Band minimum with Rashba spin–orbit coupling, in a hexagonal lattice with plane group p6

A spin-½ particle in the infinite plane has H = p² + 0.5 p₁σy − 0.5 p₂σx + V, where p₁ and p₂ are the components of −i∇ along ∇x and across it (on the side of ∇y), and

V = 0.3 C₁ − 0.1 C₂ + 0.1 C₃
C₁ = cos x + cos y + cos(x − y)
C₂ = cos 2x + cos 2y + cos(2x − 2y)
C₃ = cos(3x − y) + cos(2x − 3y) + cos(x + 2y)

The coordinates are the phases bᵢ·r of the cell's reciprocal basis, so ∇² = ∂x² + ∂x∂y + ∂y², with energies in units of ħ²b₁²/2m. Reciprocal vectors G = (h, j) have integer entries, and |G|² = h² + hj + j². Bound its least energy E₁ over all Bloch vectors.

Bounds are rounded outwards (lower ones down, upper ones up), and squared distances are rounded up. Percentages come from the printed numbers.

Term by term V ≥ −(0.3×3 + 0.1×3 + 0.1×3) = −1.5, and subdividing the cell proves V ≥ v = −0.701. First bound E₀, the least energy of p² + V, whose eigenfunction is positive and so fully symmetric.

function | t = p² | mean square
f₁ = 1 | 0 | 1
f₂ = cos x + cos y + cos(x − y) | 1 | 3/2
f₃ = cos(2x − y) + cos(x − 2y) + cos(x + y) | 3 | 3/2
f₄ = cos 2x + cos 2y + cos(2x − 2y) | 4 | 3/2
f₅ = cos(3x − y) + cos(2x − 3y) + cos(x + 2y) | 7 | 3/2
f₆ = cos(3x − 2y) + cos(2x + y) + cos(x − 3y) | 7 | 3/2
f₇ = cos 3x + cos 3y + cos(3x − 3y) | 9 | 3/2
f₈ = cos(4x − 2y) + cos(2x − 4y) + cos(2x + 2y) | 12 | 3/2
f₉ = cos(4x − y) + cos(3x − 4y) + cos(x + 3y) | 13 | 3/2

C₁f₁ = f₂
C₂f₁ = f₄
C₃f₁ = f₅
Vf₁ = 0.3 f₂ − 0.1 f₄ + 0.1 f₅
C₁f₂ = (3/2) f₁ + f₂ + f₃ + (1/2) f₄
C₂f₂ = (1/2) f₂ + f₃ + (1/2) f₅ + (1/2) f₆ + (1/2) f₇
C₃f₂ = (1/2) f₃ + (1/2) f₄ + (1/2) f₆ + (1/2) f₇ + (1/2) f₈ + (1/2) f₉
Vf₂ = 0.45 f₁ + 0.25 f₂ + 0.25 f₃ + 0.2 f₄ − 0.05 f₅ + 0.05 f₈ + 0.05 f₉

Orthogonal to f₁ and f₂, p² + V ≥ t + v ≥ 3 − 0.701 = 2.299. So E = −0.114 is a lower bound if the Schur complement of p² + V − E on f₁ and f₂ is nonnegative. Each other function lowers that by at most the product of its couplings over t + v − E, which leaves [[a, b], [b, c]], with
a = 0.114 − 0.015/3.413 − 0.015/6.413 ≥ 0.1072
c = 2.046 − 0.09375/2.413 − 0.06/3.413 − 0.00375/6.413 − 0.00375/11.413 − 0.00375/12.413 ≥ 1.9883
|b| = |0.45 + 0.03/3.413 + 0.0075/6.413| ≤ 0.46
As a > 0 and ac ≥ b², E₀ ≥ −0.114. From above, f₁ + u f₂ has energy (0.9 u + 1.875 u²)/(1 + 1.5 u²), and u = −0.22 gives E₀ ≤ −0.099. More functions give −0.11095 ≤ E₀ ≤ −0.11094.

Without V the least energy is min [p² − 0.5 |p|] = −0.0625, so E₁ ≥ −0.7635. Multiplying the minimizing spinor plane wave by that eigenfunction gives E₁ ≤ E₀ − 0.0625 ≤ −0.1734. Completing squares, H = (p₁ + 0.25σy)² + (p₂ − 0.25σx)² − 0.125 + V. A gauge field, even a matrix one, can't bring the kinetic energy below that of the spinor's modulus, so this diamagnetic inequality gives E₁ ≥ E₀ − 0.125 ≥ −0.2360. Or give a share s of p² to the spin terms and the rest to V, and add the two parts' least energies. These rows include the best of s = 0.1, 0.2, …, 0.9:

s | spin part ≥ | lattice part ≥ | E₁ ≥
0.3 | −0.2084 | −0.1430 | −0.3514
0.5 | −0.1250 | −0.1764 | −0.3014
0.7 | −0.0893 | −0.2300 | −0.3193

V's symmetries, with the spin turned to match, and time reversal leave 1/6 of the zone, a triangle with corners Γ = (0, 0), K′ = (2/3, −1/3) and K = (1/3, 1/3). Keep 146 spinor waves, and use H ≥ p² − 0.5 |p| − 0.701 on the rest, with |p| ≥ |G| − max |k|, in a Schur complement at energy 0.4, to get a lower matrix. Cut the domain into cells, and let μ be the lower matrix's least eigenvalue at k, which is at most the lowest band there. For any point c, μ − |k − c|² is concave in k, so its least value at the corners bounds the whole cell. With rounded entries, eight triangles give E₁ ≥ −0.2034:

corners | μ there | c | squared distance to c | least difference
Γ, (1/6, −1/12), (1/6, 1/6) | −0.1282, −0.1721, −0.1825 | (0.17, 0.06) | 0.0427, 0.0211, 0.0111 | −0.1936
(1/6, −1/12), (1/3, −1/6), (1/6, 1/6) | −0.1721, −0.1825, −0.1825 | (0.25, 0) | 0.0209, 0.0209, 0.0209 | −0.2034
(1/6, 1/6), (1/4, 0), (1/3, 1/12) | −0.1825, −0.1823, −0.1701 | (0.21, 0.08) | 0.0057, 0.0048, 0.0157 | −0.1882
(1/6, 1/6), (1/3, 1/12), K | −0.1825, −0.1701, −0.1539 | (0.22, 0.22) | 0.0086, 0.0161, 0.0386 | −0.1925
(1/4, 0), (1/3, −1/6), (1/3, 1/12) | −0.1823, −0.1825, −0.1701 | (0.33, −0.07) | 0.0057, 0.0091, 0.0241 | −0.1942
(1/3, −1/6), (1/2, 0), (1/3, 1/12) | −0.1825, −0.1315, −0.1701 | (0.33, −0.07) | 0.0091, 0.0457, 0.0241 | −0.1942
(1/3, −1/6), K′, (1/2, 0) | −0.1825, −0.1539, −0.1315 | (0.44, −0.21) | 0.0087, 0.0387, 0.0603 | −0.1926
(1/3, 1/12), (1/2, 0), K | −0.1701, −0.1315, −0.1539 | (0.33, 0.18) | 0.0091, 0.0307, 0.0241 | −0.1792

Ritz's value at about (0.302, −0.151), found by the bisection below, gives E₁ ≤ −0.182932. The slack is the distance to the best upper bound, as a share of E₀ − E₁ ≈ 0.0720. Now bisect the worst cell repeatedly, each half keeping its parent's bound if that is better. Here the corner values and distances aren't rounded.

method | E₁ ≥ | slack | time
diamagnetic | −0.2360 | 74% | –
sharing, s = 0.5 | −0.3014 | 165% | –
one triangle | −0.2571 | 103% | 15 ms
eight triangles | −0.2033 | 28% | 0.2 s
30 triangles | −0.1848 | 2.6% | 0.7 s
120 triangles | −0.182948 | 0.022% | 3.2 s

So −0.182948 ≤ E₁ ≤ −0.182932. At Γ the band is at least −0.1282, so the minimum isn't there. The spin terms gain between 1.15 and 1.16 times what they do without V. At other couplings:

spin–orbit terms times | E₀ − E₁ | without V | a near-best k
0.5 | [0.0176, 0.0177] | 0.0156 | (0.09, 0.05)
1 | [0.0719, 0.0721] | 0.0625 | (0.30, −0.15)
1.5 | [0.1896, 0.1897] | 0.1406 | (0.67, −0.33)